Building a superpotential for the soft-core Coulomb potential in four dimensions, one function at a time

In the continuum in four dimensions, H = −½∇² + V(r) in atomic units, with V(r) = −1/√(r² + 25). Bound the lowest level E with ℓ = 0 and with ℓ = 2 by factorizing H. Errors are relative to the binding energy.

Bounds are rounded outwards (lower ones down, upper ones up). Errors come from the printed numbers, unless stated otherwise.

For ℓ = 0 and any φ(r), let A = d/dr − 3/(2r) + φ. On reduced radial functions H = ½A†A + L, where L = V + ½(φ′ + 3φ/r − φ²), so E ≥ inf L (Barta), as A†A ≥ 0. If the solution of Au = 0 has a finite norm and energy, it gives the upper bound ⟨L⟩. Maximizing inf L is a convex problem. Of 27 candidate terms, each step adds the one that does best and can be rounded and proved in interval arithmetic, with near ties going to the shorter formula. A few of the others, picked by rank, are compared with it, using unrounded and uncertified optima. The tables give each step's bounds, L at a few radii, and the time to round and prove the lower bound. Errors are measured from the middle of the node count's interval.

1. Alone, r/(100 + r²) leaves an error of 3.2%. Using r/√(25 + r²) instead would make it about the same, and using r e^(−0.1r) instead would make it 1.2 times as large. With φ = 5.6r/(100 + r²), L = −1/√(25 + r²) + 11.2/(100 + r²) − 21.28r²/(100 + r²)² ≥ −0.0884, tightest at r ≈ 7.9. Here u = r^(3/2) (100 + r²)^(−2.8).
2. Adding r e^(−0.01r²) removes 43% of the error. That gain would be 81% as large with r e^(−0.05r), 27% with 1/r and 26% with r/(4 + r²). With φ = 7.8r/(100 + r²) − 0.0215r e^(−0.01r²), L = −0.043e^(−0.01r²) + 0.000215r²e^(−0.01r²) − 0.000231125r²e^(−0.02r²) − 1/√(25 + r²) + 15.6/(100 + r²) + 0.1677r²e^(−0.01r²)/(100 + r²) − 38.22r²/(100 + r²)² ≥ −0.0872, tightest at r ≈ 9.7. Here u = r^(3/2) (100 + r²)^(−3.9) exp(−1.075e^(−0.01r²)).
3. Adding r e^(−0.1r) removes 92% of the error. That gain would be 99.9% as large with r/√(4 + r²), 98% with e^(−0.05r) and 79% with r e^(−0.04r²). With φ = 6.6r/(100 + r²) − 0.0264r e^(−0.01r²) + 0.02014r e^(−0.1r), φ′ = −6.6(10 + r)(r − 10)/(100 + r²)² + 0.000528(r² − 50)e^(−0.01r²) + 0.002014(10 − r)e^(−0.1r) and L ≥ −0.08576, tightest at r ≈ 2.8, 6.7 and 12.

A validated node count gives −0.0856299 < E < −0.0856298.
step | lower | error | upper | error | L(2) | L(4.2) | L(6.8) | L(10) | L(20) | time
1 | −0.0884 | 3.2% | −0.08495 | 0.79% | −0.0859 | −0.0851 | −0.0879 | −0.0866 | −0.0602 | 30 ms
2 | −0.0872 | 1.8% | −0.085599 | 0.036% | −0.0850 | −0.0839 | −0.0861 | −0.0872 | −0.0752 | 50 ms
3 | −0.08576 | 0.15% | −0.085615 | 0.017% | −0.08556 | −0.08567 | −0.08575 | −0.08566 | −0.07667 | 80 ms

Refitting without one term multiplies the final unrounded error by 13 (r/(100 + r²)), 19 (r e^(−0.01r²)) and 12 (r e^(−0.1r)). At step 3 the dual optimum (uncertified), the lowest-energy distribution that these terms can't rule out, puts probabilities 0.166, 0.618 and 0.216 at r ≈ 2.88, 6.61 and 12.2. Its ⟨r⟩ ≈ 7.20 and ⟨V⟩ ≈ −0.120 compare with the true 7.20 and −0.120.

For ℓ = 2, L = V + ½(φ′ + 7φ/r − φ²).

1. Alone, r/√(25 + r²) leaves an error of 1.6%. Using a constant instead would make it 2.6 times as large, and using 1/(50 + r) instead would make it 6.1 times as large. With φ = 0.25r/√(25 + r²), L = −0.03125r²/(25 + r²) − 0.125r²/(25 + r²)^(3/2) ≥ −0.03527, tightest at r ≈ 16. Here u = r^(7/2) exp(−0.25√(25 + r²)).
2. Adding r/√(100 + r²) removes 94% of the error. That gain would be 99% as large with r/(25 + r²). With φ = 0.166r/√(25 + r²) + 0.0893r/√(100 + r²), L = −0.336/√(25 + r²) + 0.3572/√(100 + r²) − 0.013778r²/(25 + r²) − 0.0148238r²/√(2500 + 125r² + r⁴) − 0.003987245r²/(100 + r²) − 0.083r²/(25 + r²)^(3/2) − 0.04465r²/(100 + r²)^(3/2) ≥ −0.034745, tightest at r ≈ 17. Here u = r^(7/2) exp(−0.0893√(100 + r²) − 0.166√(25 + r²)).
3. Adding r e^(−0.0025r²) removes 88% of the error. That gain would be 92% as large with r/√(2500 + r²). With φ = 0.1673r/√(25 + r²) + 0.09053r/√(100 + r²) − 0.0002516r e^(−0.0025r²), φ′ = 4.1825/(25 + r²)^(3/2) + 9.053/(100 + r²)^(3/2) + 0.000001258(r² − 200)e^(−0.0025r²) and L ≥ −0.0347143, tightest at r ≈ 8.2, 16 and 30.

A validated node count gives −0.0347100315 < E < −0.0347100313.
step | lower | error | upper | error | L(6) | L(11) | L(16) | L(23) | L(30) | time
1 | −0.03527 | 1.6% | −0.034685 | 0.072% | −0.02789 | −0.03447 | −0.03526 | −0.03491 | −0.03440 | 20 ms
2 | −0.034745 | 0.10% | −0.03470985 | 0.00052% | −0.034722 | −0.034704 | −0.034743 | −0.034691 | −0.034544 | 70 ms
3 | −0.0347143 | 0.012% | −0.0347100282 | 9.2×10⁻⁶% | −0.0346399 | −0.0347083 | −0.0347142 | −0.0347098 | −0.0347142 | 0.1 s

At step 3 the dual optimum (uncertified), the lowest-energy distribution that these terms can't rule out, puts probabilities 0.14, 0.72 and 0.14 at r ≈ 8.24, 16.2 and 29.3. Its ⟨r⟩ ≈ 16.9 and ⟨V⟩ ≈ −0.0617 compare with the true 16.9 and −0.0617.

These factorizations alone put the excitation energy between 0.05090 and 0.05105.